Two electrons in a prolate quantum dot

Two electrons in a trap with frequencies 3, 3 and 1 have the relative Hamiltonian H = p² + ¼[9(x² + y²) + z²] + λ/r on ℝ³, in oscillator units, with λ = 6. E₁ ≤ E₂ ≤ … are its triplet levels that are even in z, with angular momentum 1 about that axis.

Bounds, including ρ, are rounded outwards (lower ones down, upper ones up). Gaps come from the printed numbers.

At λ = 0, the levels (i + ½) + 3(j + 1), with i even and j = 1, 3, …, begin with 6.5 at (0, 1), 8.5 at (2, 1), 10.5 at (4, 1), 12.5 at (0, 3), 12.5 at (6, 1) and 14.5 at (2, 3). The tangent 6/r ≥ 9/2.34 − 3r²/2.34³ takes 0.93656 off each squared trap frequency, leaving modes 0.2519 and 2.8396. So E₁ ≥ 9.651 from 3.8462 + 0.5 × 0.2519 + 2 × 2.8396 and E₂ ≥ 10.155 from 3.8462 + 2.5 × 0.2519 + 2 × 2.8396.

Trial functions are rᵏ Y(l, m = 1) exp(−0.425r²), with θ the angle from the z axis and |l| ≤ k ≤ D. H sends rᵏ to [l(l + 1) − k(k + 1)]rᵏ⁻² + λrᵏ⁻¹ + (1.7k + 2.55)rᵏ + (1.5275 − 2 cos²θ)rᵏ⁺², and between l = 1, 3 and 5, cos²θ has diagonal 1/5, 7/15, 19/39 and couplings √(8/175) and √(40/693).

Levels rise with λ, and if Eₙ₊₁ ≥ ρ, a state with mean η < ρ and variance σ² proves Eₙ ≥ η − σ²/(ρ − η). So start from E₆ ≥ 14.5, and raise λ while the Ritz value of E₅ (D = 28) stays under that.
λ | Ritz values just below η | η − σ²/(ρ − η) | from here on
3 | 8.65, 10.03, 11.75, 13.60 | 14.4324 − (2.3×10⁻⁶)/(14.5 − 14.4324) | E₅ ≥ 14.432
5.1 | 9.86, 11.12, 12.63 | 14.3619 − (8.9×10⁻⁵)/(14.432 − 14.3619) | E₄ ≥ 14.36

At λ = 6, take ρ = 14.36. On the lowest three Ritz vectors, each negative eigenvalue μ of H − ρ against (H − ρ)² gives one of Lehmann's lower bounds ρ + 1/μ, from E₃ down. E₁'s gap is relative to its Coulomb shift 3.80.
D | functions | E₃ | E₂ | E₁ | σ² for E₁ | gap | time
4 | 6 | [11.11, 16.15] | [7.45, 13.33] | ≤ 10.850 | 1.6 | – | 7 ms
6 | 12 | [11.73, 14.64] | [10.26, 12.24] | ≤ 10.500 | 1.1 | – | 10 ms
8 | 20 | [11.92, 13.77] | [10.39, 11.83] | [5.79, 10.36] | 0.49 | 120% | 10 ms
12 | 42 | [12.26, 13.13] | [11.38, 11.61] | [10.290, 10.306] | 0.038 | 0.42% | 20 ms
16 | 72 | [12.91, 13.02] | [11.5753, 11.5816] | [10.30329, 10.30362] | 0.0013 | 0.0087% | 40 ms
24 | 156 | [13.01231, 13.01249] | [11.5808608, 11.5808649] | [10.30356894, 10.30356906] | 4.3×10⁻⁷ | 3.2×10⁻⁶% | 0.10 s
32 | 272 | [13.012481606, 13.012481679] | [11.580864536, 11.580864538] | [10.303569040, 10.303569041] | 6.9×10⁻¹¹ | 2.6×10⁻⁸% | 0.25 s
Neither 8.5 nor 10.155 could have served as Temple's ρ for E₁. E₁'s trial state has weights 0.3815, 0.4218, 0.1538, 0.0354, 0.0063, 0.0010, 0.0001 in l = 1, 3, 5, 7, 9, 11, 13, and under 0.0001 in each other l.